Consistent marginals for the spin-(3/2, ½) Heisenberg ladder with second-neighbour leg bonds

Each cell n ∈ ℤ has spins aₙ and bₙ of lengths 3/2 and ½ (ħ = 1), and

H = Σₙ [aₙ·aₙ₊₁ + bₙ·bₙ₊₁ + aₙ·bₙ + aₙ·aₙ₊₂ + bₙ·bₙ₊₂].

Bound the ground-state energy per cell, e, by requiring a cluster's density matrix to look translation invariant.

Gaps and percentages come from the printed, rounded numbers, unless stated otherwise.

On the consecutive sites a₁, b₁, a₂, b₂, a₃, b₃ (written a₁…b₃), sharing each term equally among its copies gives

K = (1/2) (a₁·a₂ + a₂·a₃ + b₁·b₂ + b₂·b₃) + (1/3) (a₁·b₁ + a₂·b₂ + a₃·b₃) + a₁·a₃ + b₁·b₃,

whose translates add up to H. The lowest sectors of K begin at −5.374 for total spin 0 (8 multiplets), −5.235 for 1 (21) and −4.512 for 2 (25). So e ≥ −5.374 (bounds are verified and rounded outwards). Averaged over translations, the true state has the same reduced density matrix (marginal) on a₁…b₂ and a₂…b₃, and minimizing ⟨K⟩ under that condition raises the bound to −5.144. To see what matters, each row below requires one more operator to have the same mean on all its copies in the cluster. Each was picked for its gain and simplicity, from up to 13 tried at that step.

operator | copies' means in the previous optimal density matrix | e ≥ | part of the full gain so far | lost if only this row is dropped (from unrounded values)
aₙ·bₙ | −0.60, −1.24, −0.60 | −5.201 | 75% | 19%
{aₙ·aₙ₊₁, aₙ₊₁·bₙ} (anticommutator) | −0.45, −1.54 | −5.181 | 84% | 14%
{aₙ₊₁·aₙ, aₙ·bₙ₊₁} (anticommutator) | −2.05, −0.43 | −5.147 | 99% | 14%

The multipliers of these conditions add terms that cancel between translates. Rounded, they give the certificate

K′ = 0.5 a₁·a₂ + 0.5 a₂·a₃ + 0.5 b₁·b₂ + 0.5 b₂·b₃ + 0.45 a₁·b₁ + 0.1 a₂·b₂ + 0.45 a₃·b₃ + a₁·a₃ + b₁·b₃ + 0.03 {a₁·a₂, a₂·b₁} − 0.03 {a₂·a₃, a₃·b₂} − 0.03 {a₂·a₁, a₁·b₂} + 0.03 {a₃·a₂, a₂·b₃}.

The lowest sectors of K′ begin at −5.1481 for total spin 0, −5.147 for 1 and −5.141 for 2. So e ≥ −5.149. The last row's −5.147 uses the multipliers before rounding, and the full −5.144 uses all the conditions, in separate certificates.

Matrix-product states of bond dimension χ give e ≤ −3.654 (χ = 2), −3.909 (χ = 4), −4.039 (χ = 8), −4.174 (χ = 16) and −4.246 (χ = 32). The best product state found has −3.562, so the correlation energy is about 0.684. The table's three lower bounds impose no condition, equal means for the terms of H, and equal marginals. The gap from the third to −4.246 is given relative to the correlation energy.

best cluster tried of each length | states | no condition | terms of H | marginals | gap | time
a₁…b₃ | 512 | −5.374 | −5.201 | −5.144 | 131% | 0.1 s
a₁…a₄ | 2048 | −5.565 | −5.077 | −4.982 | 108% | 0.4 s
a₁…b₄ | 4096 | −5.597 | −5.071 | −4.982 | 108% | 1 s

Hence −4.982 ≤ e ≤ −4.246. The lower bound comes from the marginals on a₁…b₄, by a separate certificate that is not printed. On a₁…b₄, operators outside H close 11% of the gap left at −5.071.

uncertified mean | optimum on 6 spins | on 8 | trial state
aₙ·aₙ₊₁ | −0.859 | −0.009 | −0.683
bₙ·bₙ₊₁ | −0.085 | −0.009 | −0.090
aₙ·bₙ | −0.869 | −0.878 | −0.986
aₙ·aₙ₊₂ | −2.873 | −3.543 | −2.237
bₙ·bₙ₊₂ | −0.459 | −0.543 | −0.252
{aₙ·aₙ₊₁, aₙ₊₁·bₙ} | −1.481 | −2.213 | −2.010
{aₙ₊₁·aₙ, aₙ·bₙ₊₁} | −1.481 | −2.213 | −2.005

The optimum has entropy 2.68 bits on a₁…b₃ but 4.38 on a₁…b₂, a drop that no translation-invariant state can have. On a₁…b₄ the drop is 2.4 bits.